Relaxation rate of a birth–death process with saturable gain

A count n = 0, 1, 2, … rises by one at rate b(n) = 0.5n + 3(n + 1)/(n + 3) (division + saturable gain) and falls by one at rate d(n) = 0.02n(n − 1)(n − 2) + 2 min(n, 4) (three-body loss + service). Bound the generator's gap Δ, with no cut-off on n.

Bounds are rounded outwards (lower ones down, upper ones up), and the constant B in Hardy's inequality is rounded up. Percentages come from the printed bounds.

For any observable f, the differences f(n+1) − f(n) decay under a tridiagonal matrix whose row n is −d(n), a(n) = b(n) + d(n+1), −b(n+1). Constants drop out, so its lowest level is Δ. A positive trial vector with successive ratios v(n) gives Chen's Barta-type bound Δ ≥ inf κ(n), κ = a(n) − d(n)/v(n−1) − b(n+1)v(n).
With v = 1, κ = (3n⁴ + 18n³ − 10n² − 211n − 600)/[50(n + 3)(n + 4)] for n ≥ 4, and runs 1, 1.2, 1.42, 1.72, 79/700, 37/60, 37/30, …. Its least value is at n = 4, so Δ ≥ 79/700.
With v = 6/5, κ = (n⁵ + 22n⁴ + 71n³ − 102n² + 88n − 240)/[300(n + 3)(n + 4)] for n ≥ 4, and runs 0.6, 73/75, 104/75, 334/175, 121/210, 13/12, 134/75, …. Its least value is at n = 4, so Δ ≥ 121/210.

From π(n+1)/π(n) = b(n)/d(n+1), the equilibrium π runs 0.513, 0.256, 0.128, 0.059, 0.024, 0.011, 0.0050, 0.0022, …, with median 0. Hardy's inequality gives Δ ≥ 1/(4B), where B is the largest product of a tail's probability and the resistance Σ1/(πb) between it and the median. From the unrounded π, the largest is 0.487 × 1.95 for n ≥ 1. So Δ ≥ 1/(4 × 0.95) ≥ 0.263.

To force κ ≥ x, take p(n) = b(n+1)v(n) from the pivots p(n) = a(n) − x − b(n)d(n)/p(n−1):
n | b | d | a | p at x = 1.16, rounded down | at 1.17, up
0 | 1 | 0 | 3 | 1.84 | 1.83
1 | 2 | 2 | 6 | 2.666 | 2.645
2 | 2.8 | 4 | 8.92 | 3.558 | 3.516
3 | 3.5 | 6.12 | 11.98 | 4.799 | 4.718
4 | 29/7 | 8.48 | 467/35 | 4.862 | 4.727
5 | 4.75 | 9.2 | 15.15 | 5.001 | 4.736
6 | 16/3 | 10.4 | 263/15 | 5.282 | 4.652
7 | 5.9 | 12.2 | 20.62 | 5.832 | 3.978
8 | 71/11 | 14.72 | 6747/275 | 7.083 | −0.5195
9 | 7 | 18.08 | 29.4 | – | –
As p(8) ≥ b(9), continue with v = 1. Then κ(9 + j) − 1.16 ≥ (3j⁴ + 126j³ + 1876j² + 11281j + 20448)/[50(j + 12)(j + 13)] ≥ 0, so Δ ≥ 1.16. The pivot −0.5195 shows that a finite block has a level at or below 1.17, so Δ ≤ 1.17.

The same two tests, with x optimized:
pivots kept | tail v | Δ ≥ | Δ ≤ | width over the best upper bound | seconds
2 | 13/10 | 0.644 | 2.01 | 117% | 0.1
4 | 4/3 | 0.649 | 1.43 | 67% | 0.1
6 | 1 | 1.146 | 1.247 | 8.7% | 0.1
8 | 1 | 1.1559 | 1.181 | 2.2% | 0.1
10 | 1 | 1.16231 | 1.1649 | 0.22% | 0.1
12 | 1 | 1.16298 | 1.16312 | 0.012% | 0.1
14 | 1 | 1.16301 | 1.16302 | <0.001% | 0.1

So 1.16301 ≤ Δ ≤ 1.16302, a width of under 0.001% of the upper bound. Hardy reaches 23% of that bound, and v = 6/5 reaches 50%. The test function n has ⟨b⟩/Var n ≈ 1.791/1.535, about 1.00 times that bound (uncertified).